Density-matrix bounds for HNF⁺ as F–N–H bends, (6e, 6o)

The model geometry is Cs, with these bond lengths in Å: N–F 1.22; N–H 1.07. Angle: H–N–F 106°. From there the angle F–N–H is set to θ = 90°, 105°, 120°, 135°, 150°, 165° and 180°. At each point H is the Coulomb Hamiltonian of 6 electrons in the 6 natural orbitals of a ¹A′ CASSCF/def2-SVP solution, with 5 inner orbitals (5 a′) kept full. This finite model is defined by its integrals in double precision, and its lower bounds say nothing about the continuum.

Orbitals at 105° (Cs labels; main atomic weights):
1 (a′): σ(N–H); N 2p 59%, H 1s 28%
2 (a′): σ(N–F); F 2p 61%, N 2p 34%
3 (a″): π(N–F); F 2p 78%, N 2p 21%
4 (a″): π*(N–F); N 2p 72%, F 2p 19%
5 (a′): σ*(N–F); N 2p 43%, F 2p 26%
6 (a′): σ*(N–H); H 1s 59%, N 2p 24%, non-valence 10%

E(θ) is H's lowest singlet eigenvalue, in millihartree (mEh) from −153.792 hartree. The correlation energy will mean its depth below the restricted Hartree–Fock solution of H that is reached from Φ, the closed-shell determinant of these orbitals with most weight in that state. How do the lower bounds hold up along this path, and do MP2 or coupled cluster fall below them?

Energy bounds are rounded outwards (lower ones down, upper ones up), and MP2, CCSD and CCSD(T) energies towards E. The bounds' gaps, and the percentages that follow, come from the printed numbers.

⟨H⟩ is linear in the one- and two-electron density matrices (the moments), so its minimum under conditions that every state obeys is a lower bound, here certified in interval arithmetic. The minimizing moments are called the optimum. With annihilators a, occupations n = a†a and their total N, ⟨B†B⟩ ≥ 0 for any linear combination B of monomials aa (D), a†a† (Q) or a†a (G). For aaa (T1) or a†aa (T2), the three-electron terms cancel in ⟨B†B + BB†⟩ ≥ 0. The moments are spin-invariant, and obey the sum rules ⟨X(N − 6)⟩ = ⟨XS_z⟩ = 0 for X = 1 or a†a.

Full CI gives the trial state Ψ (¹A′), which is numerically exact, so the gaps below are the lower bounds' own slack.
θ | natural occupations | weight of Φ | correlation energy | E ≤
90° | 1.98 1.96 1.94 0.06 0.04 0.02 | 0.94 | 121 | −107.939
105° | 1.98 1.96 1.94 0.06 0.04 0.02 | 0.94 | 119 | −121.202
120° | 1.98 1.97 1.95 0.05 0.04 0.02 | 0.95 | 118 | −112.160
135° | 1.98 1.96 1.95 0.05 0.04 0.02 | 0.95 | 117 | −87.967
150° | 1.98 1.96 1.95 0.05 0.04 0.02 | 0.95 | 116 | −55.715
165° | 1.98 1.96 1.95 0.05 0.04 0.02 | 0.95 | 112 | −25.112
180° | 1.98 1.96 1.95 0.05 0.04 0.01 | 0.95 | 108 | −9.640

Lower bounds, with each gap as a share of the correlation energy:
θ | DQ | DQG | DQG+T1 | DQG+T1+T2
90° | −522 (342%) | −114.67 (5.6%) | −110.50 (2.1%) | −108.518 (0.48%)
105° | −509 (326%) | −127.90 (5.6%) | −123.70 (2.1%) | −121.764 (0.47%)
120° | −486 (317%) | −118.88 (5.7%) | −114.67 (2.1%) | −112.724 (0.48%)
135° | −455 (314%) | −94.84 (5.9%) | −90.57 (2.2%) | −88.543 (0.49%)
150° | −419 (313%) | −62.91 (6.2%) | −58.44 (2.3%) | −56.302 (0.51%)
165° | −386 (322%) | −32.80 (6.9%) | −27.92 (2.5%) | −25.697 (0.52%)
180° | −391 (353%) | −16.39 (6.3%) | −12.40 (2.6%) | −10.190 (0.51%)
mean seconds | 0.03 | 0.06 | 0.1 | 0.5

Next is the DQG optimum, uncertified. An eigenvalue is the least value of a condition's mean square over B with coefficients of norm 1 (– if above −10⁻⁵).
θ | DQG gap | largest difference from Ψ's occupations | T1 eigenvalue | T2 eigenvalue | gap closed by T1
90° | 6.731 | 0.0068 | −0.0046 | −0.0063 | 62%
105° | 6.698 | 0.0071 | −0.0045 | −0.0064 | 63%
120° | 6.72 | 0.0072 | −0.0048 | −0.0067 | 63%
135° | 6.873 | 0.0074 | −0.0050 | −0.0072 | 62%
150° | 7.195 | 0.0078 | −0.0059 | −0.0080 | 62%
165° | 7.688 | 0.0081 | −0.0064 | −0.0082 | 63%
180° | 6.75 | 0.0071 | −0.0057 | −0.0081 | 59%

At 105°, Ψ has the leading weights |222000⟩ 0.945, |220200⟩ 0.017, |211110⟩ 0.016 (digits are occupations of that point's natural orbitals, in order). The DQG optimum violates T1, for example on orbitals 1 [σ(N–H)], 2 [σ(N–F)], 5 [σ*(N–F)] and 6 [σ*(N–H)]. Take B₁ = a₆↓a₂↑a₁↑ and B₂ = a₅↑a₂↓a₂↑ (braces are anticommutators).
rounded mean of | Ψ | DQG
{B₁†, B₁} = n₁↑n₂↑n₆↓ + (1−n₁↑)(1−n₂↑)(1−n₆↓) = 1 − n₁↑ − n₂↑ − n₆↓ + n₁↑n₂↑ + n₁↑n₆↓ + n₂↑n₆↓ | 0.0007 | 0.0006
{B₂†, B₂} = n₂↑n₂↓n₅↑ + (1−n₂↑)(1−n₂↓)(1−n₅↑) | 0.0014 | 0.0000
{B₁†, B₂} = −[n₂↑ + (1−n₂↑)]a†₁↑a†₆↓a₅↑a₂↓ = −a†₁↑a†₆↓a₅↑a₂↓ | −0.0004 | −0.0019
In the last column B₂ has a mean square of about zero, which by Cauchy–Schwarz leaves no room for such a cross term. For B = B₁ + B₂, ⟨B†B + BB†⟩ = 0.0006 + 0.0000 − 2×0.0019 = −0.0032, against 0.0013 in Ψ. Alone, this 2×2 block gives E ≥ −127.76, closing 2.1% of the gap.

That optimum also violates T2, for example on orbitals 2 [σ(N–F)], 4 [π*(N–F)] and 5 [σ*(N–F)]. For B = a†₄↓a₅↑a₂↑, {B†, B} = n₂↑(1−n₄↓)n₅↑ + (1−n₂↑)n₄↓(1−n₅↑) = n₄↓ − n₂↑n₄↓ + n₂↑n₅↑ − n₄↓n₅↑ has the mean 0.0013 in Ψ, but −0.0012 in that optimum. Alone, this inequality gives E ≥ −127.83, closing 1.0% of the gap.

At 165°, where the DQG gap is largest in mEh, Ψ has the leading weights |222000⟩ 0.947, |211110⟩ 0.016, |220200⟩ 0.015. The DQG optimum violates T1, for example on orbitals 1 [σ(N–H)], 2 [σ(N–F)], 3 [π(N–F)] and 4 [π*(N–F)]. Take B₁ = a₄↑a₃↑a₂↑ and B₂ = a₄↑a₃↑a₁↑.
rounded mean of | Ψ | DQG
{B₁†, B₁} = n₂↑n₃↑n₄↑ + (1−n₂↑)(1−n₃↑)(1−n₄↑) = 1 − n₂↑ − n₃↑ − n₄↑ + n₂↑n₃↑ + n₂↑n₄↑ + n₃↑n₄↑ | 0.0008 | 0.0001
{B₂†, B₂} = n₁↑n₃↑n₄↑ + (1−n₁↑)(1−n₃↑)(1−n₄↑) | 0.0007 | −0.0002
{B₁†, B₂} = [n₃↑n₄↑ − (1−n₃↑)(1−n₄↑)]a†₂↑a₁↑ = −(1 − n₃↑ − n₄↑)a†₂↑a₁↑ | 0.0005 | 0.0019
The last column's −0.0002 for B₂ is already impossible, and the cross term makes it worse. For B = B₁ − B₂, ⟨B†B + BB†⟩ = 0.0001 − 0.0002 − 2×0.0019 = −0.0039, against 0.0005 in Ψ. Alone, this 2×2 block gives E ≥ −32.48, closing 4.2% of the gap.

That optimum also violates T2, for example on orbitals 1 [σ(N–H)], 3 [π(N–F)], 5 [σ*(N–F)] and 6 [σ*(N–H)]. Take B₁ = a†₃↓a₅↑a₁↑ and B₂ = a†₃↓a₆↑a₁↑.
rounded mean of | Ψ | DQG
{B₁†, B₁} = n₁↑(1−n₃↓)n₅↑ + (1−n₁↑)n₃↓(1−n₅↑) = n₃↓ − n₁↑n₃↓ + n₁↑n₅↑ − n₃↓n₅↑ | 0.0126 | 0.0109
{B₂†, B₂} = n₁↑(1−n₃↓)n₆↑ + (1−n₁↑)n₃↓(1−n₆↑) | 0.0043 | 0.0003
{B₁†, B₂} = [n₁↑(1−n₃↓) − (1−n₁↑)n₃↓]a†₅↑a₆↑ = (n₁↑ − n₃↓)a†₅↑a₆↑ | −0.0056 | −0.0047
In the last column the cross term's size exceeds the Cauchy–Schwarz limit √(0.0109×0.0003) = 0.0018. For B = B₁ + 2B₂, ⟨B†B + BB†⟩ = 0.0109 + 4×0.0003 − 4×0.0047 = −0.0067, against 0.0074 in Ψ. Alone, this 2×2 block gives E ≥ −32.70, closing 1.3% of the gap.

At 180°, Ψ has the leading weights |222000⟩ 0.950, |211110⟩ 0.016, |220200⟩ 0.014. The DQG optimum violates T1, for example on orbitals 1 [on N], 4 [π*(N–F)] and 6 [partly outer N p]. For B = a₆↑a₄↓a₁↑, {B†, B} = n₁↑n₄↓n₆↑ + (1−n₁↑)(1−n₄↓)(1−n₆↑) = 1 − n₁↑ − n₄↓ − n₆↑ + n₁↑n₄↓ + n₁↑n₆↑ + n₄↓n₆↑ has the mean 0.002 in Ψ, but −0.002 in that optimum. Alone, this inequality, the better of two tried, gives E ≥ −16.26, closing 1.9% of the gap.

MP2, CCSD (iterated from the CISD amplitudes) and CCSD(T) are floating-point values for the same H, on the restricted Hartree–Fock solution that Φ relaxes to.
θ | HOMO–LUMO gap (hartree) | MP2 | CCSD | CCSD(T)
90° | 0.96 | −89.5 | −104.9 | −107.46
105° | 0.96 | −102.4 | −118.3 | −120.72
120° | 0.97 | −92.9 | −109.3 | −111.67
135° | 0.98 | −68.2 | −85.2 | −87.45
150° | 0.98 | −35.7 | −52.9 | −55.17
165° | 0.99 | −5.8 | −22.3 | −24.56
180° | 0.90 | 7.4 | −6.9 | −9.10
All the values shown lie above the upper bounds, and so above E.

One point's lower bound and another's upper bound enclose E(180°) − E(105°), which the trial energies put at 111.562.
conditions | at least | at most | width over that
DQG | −16.39 − (−121.202) = 104.812 | −9.640 − (−127.90) = 118.26 | 12%
DQG+T1 | −12.40 − (−121.202) = 108.802 | −9.640 − (−123.70) = 114.06 | 4.7%
DQG+T1+T2 | −10.190 − (−121.202) = 111.012 | −9.640 − (−121.764) = 112.124 | 1.0%
DQG proves that 105° is the lowest of these points in this orbital space, whereas DQ cannot rule out 90°, 120°, 135°, 150°, 165° or 180°.